A spin-8 Bose gas with collision energies 9, 7, 9, 9, 8, 0, 9, 9, 3: bounds for all particle numbers

N bosons of spin f = 8 share one spatial mode, so each has 17 states. With n_F the number of pairs of total spin F = 0, 2, 4, 6, 8, 10, 12, 14, 16,
H = 9 n₀ + 7 n₂ + 9 n₄ + 9 n₆ + 8 n₈ + 9 n₁₂ + 9 n₁₄ + 3 n₁₆.
Bound the ground-state energy E_N for every N, and the energy per pair e = lim 2E_N/N².

Bounds are rounded outwards (lower ones down, upper ones up), and the certificate's constant and x_F terms down. Gaps and percentages come from the printed numbers, and pair fractions are rounded to sum to 1.

The energy per pair is linear in the fractions x_F of pairs with each F, and any condensate bounds it from above. In one Zeeman state the x_F are squared Clebsch–Gordan coefficients, and the energies are about 3 for |8⟩, 5.903 for |7⟩, 6.597 for |6⟩, 4.437 for |5⟩, 5.575 for |4⟩, 6.065 for |3⟩, 6.274 for |2⟩, 6.152 for |1⟩ and 6.257 for |0⟩. The lowest has x = (0, 0, 0, 0, 0, 0, 0, 0, 1). Among all superpositions of two Zeeman states, the following have the two lowest interior minima. The state √p |6⟩ + √(1 − p) |4⟩ has at most (5931/899) p² + 5.5751 (1 − p)² + 4.1811 p(1 − p), which is at most 4.056 at p = 0.436. The state √p |6⟩ + √(1 − p) |3⟩ has at most (5931/899) p² + 6.0653 (1 − p)² + 8.2365 p(1 − p), which is at most 5.209 at p = 11/25. A search over all 17 amplitudes finds nothing below the best of these, so e ≤ 3.000, with x ≈ (0, 0, 0, 0, 0, 0, 0, 0, 1.000).

For k = 1, …, 16, the rank-k multipole's square, N + 2 Σ R_k(F) n_F with the 6j symbol R_k(F) = 17{8 8 F; 8 8 k}, isn't negative. So G_k = Σ R_k(F) x_F ≥ −1/(N − 1), which tends to 0. Minimizing over the x_F under such conditions bounds e from below. Start from e ≥ 0 at x₁₀ = 1, and each time impose the violated one that gains most. Only the closest runners-up are named, and bounds come from the unrounded minima.
1. G₉ = (−17480 x₀ + 5175 x₂ + 690 x₄ − 3915 x₆ + 5084 x₈ − 5309 x₁₀ + 5110 x₁₂ + 2761 x₁₄ + 64 x₁₆)/17480 is −0.304 there. Imposing G₉ ≥ 0 gives e ≥ 2.964, at x₁₀ ≈ 0.0119 and x₁₆ ≈ 0.9881. In its place, G₅ (which was −0.33) would give 1.998, G₂ (which was −0.42) would give 1.128 and G₁₀ (which was −0.12) would give 0.977.
2. G₁₀ ≈ x₀ − 0.42325 x₂ + 0.21199 x₄ − 0.09315 x₆ + 0.05515 x₈ − 0.1218 x₁₀ + 0.34296 x₁₂ + 0.0667 x₁₄ + 0.00095 x₁₆ is −0.00051 there. Imposing G₁₀ ≥ 0 gives e ≥ 2.970, at x₀ ≈ 0.00037, x₁₀ ≈ 0.01071 and x₁₆ ≈ 0.98892.
3. G₁₅ ≈ −x₀ − 0.1754 x₂ + 0.4561 x₄ + 0.3371 x₆ + 0.0952 x₈ + 0.0121 x₁₀ + 0.0006 x₁₂ + 1×10⁻⁵ x₁₄ + 3×10⁻⁸ x₁₆ is −0.00024 there. Imposing G₁₅ ≥ 0 gives e ≥ 2.970, at x₀ ≈ 0.0002, x₁₀ ≈ 0.0126, x₁₂ ≈ 0.0013 and x₁₆ ≈ 0.9859.
All 16 now hold. As Σ x_F = 1,
9 x₀ + 7 x₂ + 9 x₄ + 9 x₆ + 8 x₈ + 9 x₁₂ + 9 x₁₄ + 3 x₁₆ ≥ 2.9704 + 4.364 G₉ + 13.85 G₁₀ + 3.46 G₁₅ + 0.0036 x₀ + 9.2065 x₂ + 1.343 x₄ + 7.1306 x₆ + 2.6671 x₈ + 4.4164 x₁₄,
so for every N, 2.9704 N(N − 1) − 21.674 N ≤ 2E_N ≤ 3 N(N − 1). This certificate is rounded.

Unrounded, the best condensate has, for k ≤ 8, G₁ ≈ 0.89, G₂ ≈ 0.70, G₃ ≈ 0.49, G₄ ≈ 0.30, G₅ ≈ 0.17, G₆ ≈ 0.079, G₇ ≈ 0.033, G₈ ≈ 0.012. Its excess of 0.0296 over 2.9704 comes from the certificate's terms (multiplier times value in the unrounded state), led by 4.364·0.00366 for G₉ (54%) and 13.85·0.000949 for G₁₀ (44%). The other 2% is rounding.

Any q of the bosons have at least the q-particle ground energy, so that energy per pair also bounds e. It can be taken for the plain H, or after subtracting the best multiples of the G_k.
q | levels | e ≥, plain | e ≥, with G_k | gap | time
2 | 9 | 0.000 | 2.970 | 0.91% | 2 ms
3 | 41 | 1.951 | 2.978 | 0.67% | 0.2 s
4 | 177 | 2.727 | 2.989 | 0.33% | 0.3 s
Gaps are shares of 107/17 − 3.000, the gain over the mean pair energy. So 2.989 ≤ e ≤ 3.000, with the lower bound from the row q = 4, whose own certificate isn't printed.

At finite N, the bounds on E_N are:
N | ≥ (same certificate) | ≥ (linear program at this N) | ≤ (diagonalization) | ≤ (condensate)
4 | −25.6 | 1.4 | 16.4 | 18.0
5 | −24.5 | 5.2 | 30.0 | 30.0
6 | −20.5 | 15.1 | 45.0 | 45.0
8 | −3.6 | 43.9 | 84.0 | 84.0